Frustrating spins 3/2 and 7/2 on a singly bridged pair of triangles

Sites 1, 3, 4, 5 have spin s = 3/2; sites 2, 6 have spin s = 7/2. H = Σ J Sᵢ·Sⱼ over 7 bonds:
J = 2 on 1–2, 2–3, 4–6, 5–6
J = −1 on 3–4
J = x on 1–3, 4–5
As x rises from 0, bound the first point x* at which the ground state's total spin changes.

Bounds are rounded outwards (lower ones down, upper ones up), and the intercepts and slopes of the states' lines are rounded up. Percentages come from the printed bounds.

Write H = A + xB. For x ≤ 0, Lieb–Mattis applies to the sublattices {1,3,4,5} and {2,6}, of spins 4×3/2 = 6 and 2×7/2 = 7, so S = 1. Let E be the lowest energy with S = 1, and F that of the other 13 sectors. Certified diagonalization (0.1 s) gives, at x = 0:
S | multiplets | energy ≥ | slope ⟨B⟩ ≤
0 | 44 | −53.847 | 4.464
1 | 124 | −54.922 | 4.476
2 | 185 | −52.425 | 4.480
3 | 221 | −49.057 | 4.480
4 | 231 | −44.572 | 4.483
The 9 sectors left out have energy ≥ −39.191.

Split B into solvable pieces:
  S₁·S₃ ≥ −(3/2)×(3/2 + 1) = −3.75; likewise S₄·S₅
So B ≥ −2×3.75 = −7.5. By Weyl, F ≥ −53.847 − 7.5x while E's state at x = 0 gives E ≤ −54.921 + 4.476x, so x* ≥ 1.074/11.976 ≥ 0.0896.

E and F are concave, so they lie above their chords and below their states' lines ⟨A⟩ + x⟨B⟩. The spin holds while one of E's lines is under F's chords, and has changed once one of F's lines is under E's chords. A coarse scan first finds the spin changed at x = 5, so start there.
x = 5: E ≥ −46.088 with line −21.503 − 4.916x, and F ≥ −46.161 (S = 3) with line −21.622 − 4.907x.
  −54.921 + 4.476x minus F's chord is −1.074 at 0 and 13.62 at 5, so x* ≥ 5×1.074/14.694 ≥ 0.36.
  −21.622 − 4.907x minus E's chord is 33.3 at 0 and −0.069 at 5, so x* ≤ 5×33.3/33.369 ≤ 4.99.
x = 3: E ≥ −41.975 with line −50.741 + 2.923x, and F ≥ −41.815 (S = 2) with line −46.063 + 1.417x.
  −54.921 + 4.476x minus F's chord is −1.074 at 0 and 0.322 at 3, so x* ≥ 3×1.074/1.396 ≥ 2.30.
  −21.622 − 4.907x minus E's chord is 5.632 at 3 and −0.069 at 5, so x* ≤ 3 + 2×5.632/5.701 ≤ 4.98.
x = 2.5: E ≥ −43.879 with line −54.376 + 4.2x, and F ≥ −42.882 (S = 0) with line −53.129 + 4.1x.
  [0, 2.5] is safe: at worst, where two of E's lines meet at 0.545/0.276, −46.082 < −45.187.
  [2.5, 3] is safe: at worst, at 3, −41.972 < −41.815.
  −50.741 + 2.923x minus F's chord is −0.157 at 3 and 10.035 at 5, so x* ≥ 3 + 2×0.157/10.192 ≥ 3.03.
x = 4: E ≥ −42.596 with line −34.291 − 2.075x, and F ≥ −43.112 (S = 3) with line −36.018 − 1.773x.
  −36.018 − 1.773x minus E's chord is 0.638 at 3 and −0.514 at 4, so x* ≤ 3 + 1×0.638/1.152 ≤ 3.56.
x = 3.3: E ≥ −41.5824 with line −40.5225 − 0.3211x, and F ≥ −41.9807 (S = 3) with line −36.9746 − 1.5169x.
  −50.741 + 2.923x minus F's chord is −0.157 at 3 and 0.8856 at 3.3, so x* ≥ 3 + 0.3×0.157/1.0426 ≥ 3.04.
  −36.9746 − 1.5169x minus E's chord is 0.4497 at 3 and −0.39797 at 3.3, so x* ≤ 3 + 0.3×0.4497/0.84767 ≤ 3.16.
x = 3.1: E ≥ −41.7278 with line −47.7445 + 1.9409x, and F ≥ −41.6809 (S = 3) with line −37.089 − 1.4812x.
  [3, 3.1] is safe: at worst, at 3.1, −41.727 < −41.681.
  −47.7445 + 1.9409x minus F's chord is −0.04681 at 3.1 and 0.64117 at 3.3, so x* ≥ 3.1 + 0.2×0.04681/0.68798 ≥ 3.1136.
  −37.089 − 1.4812x minus E's chord is 0.04708 at 3.1 and −0.39456 at 3.3, so x* ≤ 3.1 + 0.2×0.04708/0.44164 ≤ 3.1214.

So 3.1136 ≤ x* ≤ 3.1214. The width is 0.25% of the lower end, and Weyl's bound reached 2.9% of that end. Classical spins start to cant near 2.33. Further diagonalization finds a ground state with S = 3 at x = 3.13 and 5; S = 0 at x = 10.